Electron capture from Li²⁺ (n = 2) into B⁴⁺ (n = 3)

An electron in ℝ³ has H = −½Δ − 5/r_A − 3/r_B in atomic units, with A and B fixed R apart. In ξ = (r_A+r_B)/R and η = (r_B−r_A)/R, the level 3pσ of BLi⁷⁺ has axial angular momentum m = 0, one node in ξ and one node in η, and 4dσ has one more in η (the names are those of the united atom). How close do their energies E come for 4 ≤ R ≤ 6.5?

Bounds are rounded outwards (lower ones down, upper ones up). Percentages and the tables' bounds on the gap come from the printed numbers.

A's n = 3 parabolic state with n₁ = 1, n₂ = 1 has E ≈ −25/18 − 3/R + 108/(25R³), and B's n = 2 state with n₂ = 0 has E ≈ −9/8 − 5/R + 5/R² − 10/(3R³). To order 1/R these uncertified curves meet at 2/(19/72) = 7.58, and with all their terms at 4.93. Their combinations have 1 + 0 = 1 or 2 nodes in η.

With E = −2p²/R², 2r_Ar_B(H−E) is the sum of X = −∂(ξ²−1)∂ + p²(ξ²−1) − 8Rξ on ξ > 1 and Y = −∂(1−η²)∂ + p²(1−η²) − 2Rη on |η| < 1. Both levels use X's second eigenvalue α, with Y's second or third β. Those never coincide, so 3pσ and 4dσ can't cross. As α + β grows with p and vanishes at a level, the level is above a trial energy exactly when α + β > 0 there. On Laguerre and Legendre series, X and Y are diagonal plus a sum of squares. Dropping the squares beyond a cut gives exact floors under α and β, and zeroing the coefficients beyond it gives ceilings.
At R = 5.25 and p = 5.17, 3pσ has α ≤ −18.41 and β ≤ 18.22, so α + β ≤ −0.19, and 4dσ has α ≥ −18.42 and β ≥ 18.59, so α + β ≥ 0.17. In Y, 26.73(1−η²) − 10.50η crests at η = −0.20 with the value 27.8, 9.6 above 3pσ's β ≈ 18.2, so the electron has to tunnel from B to A.

At 5.25, cuts at N Laguerre and L Legendre terms give:
N | L | 3pσ | 4dσ | apart by at least | time
3 | 4 | [−2.85, −1.92] | [−2.50, −1.71] | overlap | 5 ms
3 | 6 | [−2.13, −1.93] | [−1.95, −1.90] | overlap | 5 ms
3 | 8 | [−1.962, −1.949] | [−1.933, −1.927] | 0.016 | 6 ms
4 | 10 | [−1.9511, −1.9508] | [−1.9281, −1.9279] | 0.0227 | 6 ms

From 4 to 6.5 the two trade places. The last column has each one's probability (uncertified) of being on B's side of the crest in Y's potential.
R | 3pσ | 4dσ | gap ≤ | on B
4 | [−2.167, −2.166] | [−2.087, −2.086] | 0.081 | 0.67, 0.33
4.5 | [−2.064, −2.063] | [−2.020, −2.019] | 0.045 | 0.61, 0.39
5 | [−1.983, −1.982] | [−1.958, −1.957] | 0.026 | 0.37, 0.63
5.25 | [−1.95088, −1.95087] | [−1.92798, −1.92797] | 0.0230 | 0.19, 0.81
5.5 | [−1.924, −1.923] | [−1.899, −1.898] | 0.026 | 0.08, 0.92
6 | [−1.879, −1.878] | [−1.844, −1.843] | 0.036 | 0.01, 0.99
6.5 | [−1.842, −1.841] | [−1.795, −1.794] | 0.048 | <0.01, >0.99

A table says nothing between its rows, but the product RE falls as R grows, by the virial theorem. So on a stretch [x, y] the gap is at least (y × 4dσ's floor at y − x × 3pσ's ceiling at x)/y. For instance,
on [6.39, 6.5], (6.39×1.849 − 6.5×1.795)/6.5 ≥ 0.0227;
on [6.29, 6.39], (6.29×1.856 − 6.39×1.805)/6.39 ≥ 0.0219;
on [6.192, 6.29], (6.192×1.863 − 6.29×1.815)/6.29 ≥ 0.0189;
on [5.26, 5.285], (5.26×1.9497 − 5.285×1.9239)/5.285 ≥ 0.0165;
on [5.236, 5.26], (5.236×1.9525 − 5.26×1.9268)/5.26 ≥ 0.0167;
on [5.212, 5.236], (5.212×1.9553 − 5.236×1.9297)/5.236 ≥ 0.0166;
on [4.06, 4.19], (4.06×2.152 − 4.19×2.061)/4.19 ≥ 0.0242;
on [4, 4.06], (4×2.166 − 4.06×2.079)/4.06 ≥ 0.0549.
50 stretches prove a gap of at least 0.0150, 114 stretches (0.9 s) prove 0.0210, and 263 stretches (2.1 s) prove 0.0225. So the least gap is in [0.0225, 0.0230], which fixes it to 2.2%; its top end is 2.0% of Li²⁺'s n = 2 binding energy.